Second-order bounds on the occupation of 17a in propylene oxide

Propylene oxide, C₃H₆O, has the SMILES CC1CO1, whose order numbers its heavy atoms. The conformer taken has these (x, y, z) in Å: C1 (0.20, −0.27, 1.21), C2 (−0.50, −0.17, −0.12), C3 (0.11, 0.52, −1.27), O4 (0.08, −0.91, −1.21), H on C1 (−0.12, 0.54, 1.88), H on C1 (−0.05, −1.22, 1.70), H on C1 (1.28, −0.22, 1.09), H on C2 (−1.59, −0.22, −0.09), H on C3 (−0.52, 0.98, −2.03), H on C3 (1.10, 0.98, −1.16). Ĥ is the Coulomb Hamiltonian of 8 electrons (24 more are frozen) in 8 orbitals: 13a² 14a² 15a² 16a² of Hartree–Fock (RHF) in cc-pVDZ, and the span of their 4 most occupied MP2 natural virtuals. Its rounded integrals define a finite-basis problem, not the continuum one. Energies are in Eh, with totals counted from E(RHF) = −191.921 Eh. The Fock levels are 13a −0.522 (31% on H), 14a −0.514 (32% on H), 15a −0.441 (71% on O4), 16a −0.427 (30% on C3), 17a 0.433, 18a 0.708 (48% on O4), 19a 0.845 and 20a 0.956. Percentages are uncertified weights of orbitals on atoms (all H together) and, below, of vectors in excitations i → a of the RHF determinant (only the largest are listed).

ψ is the lowest of 1764 ¹A states (in C₁), and A is the occupation of 17a, the number of electrons in that orbital. Operators are projected on these states. Enclose ⟨A⟩ in ψ with a width quadratic in the error of the trial states φ: the normalized Møller–Plesset wavefunctions through a given order. A sharp floor under the second level may be used. Bounds are rounded outwards. Widths are taken from the printed bounds; other table entries, intermediate steps and diagnostics use unrounded values.

As exceptions, shares of the width and ratios quoted in the text come from the printed numbers. The bound s on the sine of φ's angle to ψ is rounded up.

The one-electron matrix of A has the rounded eigenvalues 0 (×7), 1. Filling the unrounded ones from either end with 4 pairs gives A₋ = 0 ≤ A ≤ A₊ = 2. The second ¹A level (90% 15a → 17a), rounded down, is β = 0.423. A verified Cholesky factorization of Ĥ − β plus a rank-one term proves that only ψ lies below it (this step needs the whole matrix, and is not timed below). Let E and a be the means in φ, r = (Ĥ − E)φ, σ = ‖r‖ and f = (A − a)φ. By Temple and Eckart, the sine of φ's angle to ψ is at most s = σ/√(σ² + (β − E)²).

For x ⊥ φ, subtracting [Ĥ, |x⟩⟨φ| − |φ⟩⟨x|] from A leaves ⟨A⟩ unchanged since ψ is an eigenstate (the hypervirial theorem). In φ, the mean becomes a′ = a − 2⟨r, x⟩ and the spread ρ = ‖f − Kx‖, where K is Ĥ − E projected off φ. Splitting ψ along and across φ then puts ⟨A⟩ between a′ ∓ 2sρ + s²(A∓ − a′ ∓ 2σ‖x‖), and solving Kx ≈ f removes the term linear in s.

Order 3 has E = −0.0463 and σ = 0.006798, so s = 0.006798/√(0.006798² + 0.4693²) ≈ 0.0145. It has a = 0.018814, ‖f‖ = 0.1756 and ⟨r, f⟩ = −0.000529. On f, K has mean 1.3269 and root mean square 1.3765, so the best multiple is x = (1.3269/1.3765²) f = 0.700 f, with ρ = 0.1756×√(1 − (1.3269/1.3765)²) ≈ 0.047. With x minimizing ρ among m vectors f, Kf, …:
m | ms | ρ | ‖x‖ | a′ | 2sρ | lower | upper
0 | – | 0.176 | 0 | 0.018814 | 0.00509 | 0.013 | 0.025
1 | 6 | 0.0467 | 0.123 | 0.019555 | 0.00135 | 0.0181 | 0.0214
2 | 15 | 0.0167 | 0.140 | 0.019742 | 0.000484 | 0.0192 | 0.0207
4 | 26 | 0.00395 | 0.144 | 0.019762 | 0.000114 | 0.01964 | 0.02030
8 | 38 | 0.000489 | 0.144 | 0.019764 | 1.42×10⁻⁵ | 0.01974 | 0.02020
16 | 56 | 5.83×10⁻⁶ | 0.144 | 0.019764 | 1.69×10⁻⁷ | 0.01975 | 0.02019

At m = 8 the bounds are 0.019764 − 1.42×10⁻⁵ − 0.000210×(0.020 + 0.0020) and 0.019764 + 1.42×10⁻⁵ + 0.000210×(1.980 + 0.0020). The two terms in ρ are then 6.2% of the width, against 85% at m = 0. The last x is 68% 16a² → 17a², 6.3% 15a 16a → 17a² and 5.9% 14a² → 17a², and its largest contributions to a′ − a are 0.00059 (16a² → 17a²) and 5.9×10⁻⁵ (15a 16a → 17a²).

Diagonalization gives 0.0197855, from which these errors are counted. Each row uses the first m within 15% of its best width, and the last column divides its width by 0.0198, the distance from RHF's 0 to the uncertified true 0.0198 (A₋ or A₊ marks a bound no better than that):
φ | dimension | σ | s | error of a | of the last a′ | width at m = 0 | m used | lower | upper | relative width
RHF | 1 | 0.311 | 0.593 | −0.020 | −0.020 | 0.71 | 0 | A₋ | 0.71 | 36
order 1 | 153 | 0.0787 | 0.167 | −0.0084 | −0.0018 | 0.12 | 4 | 0.015 | 0.075 | 3.0
order 2 | 1195 | 0.0219 | 0.0467 | −0.0030 | −0.00019 | 0.036 | 8 | 0.0194 | 0.0240 | 0.23
order 3 | 1747 | 0.00680 | 0.0145 | −0.00097 | −2.1×10⁻⁵ | 0.012 | 8 | 0.01974 | 0.02020 | 0.023
order 4 | 1764 | 0.00213 | 0.00454 | −0.00032 | −2.3×10⁻⁶ | 0.0034 | 16 | 0.019782 | 0.019825 | 0.0022
order 6 | 1764 | 0.000241 | 0.000513 | −3.4×10⁻⁵ | −3.1×10⁻⁸ | 0.00038 | 16 | 0.0197854 | 0.0197861 | 3.5×10⁻⁵

For RHF the commutator gains less than 15%. From order 1 to order 6, s falls 330-fold, the plain width 320-fold and the corrected one 86000-fold. The largest changes of occupation from RHF are 14a −0.011, 15a −0.013, 16a −0.021, 17a +0.020 and 20a +0.012 (uncertified).

Changing C1–C2 from 1.51 Å (moving its two sides rigidly), with new orbitals, order 6 gives:
C1–C2 | RHF | range | s | m | ρ | a′ | lower | upper
1.30 Å | 0 | [0, 2] | 0.00054 | 16 | 1.1×10⁻⁵ | 0.0202840 | 0.0202839 | 0.0202846
1.80 Å | 0 | [0, 2] | 0.0011 | 16 | 3.5×10⁻⁶ | 0.0213253 | 0.0213252 | 0.0213277
2.00 Å | 0 | [0, 2] | 0.0022 | 16 | 9.8×10⁻⁶ | 0.0457730 | 0.0457727 | 0.0457818
2.40 Å | 0 | [0, 2] | 0.0062 | 16 | 5.2×10⁻⁵ | 0.139586 | 0.139580 | 0.139658

So ⟨A⟩ is lower at 1.51 Å than at any other value shown.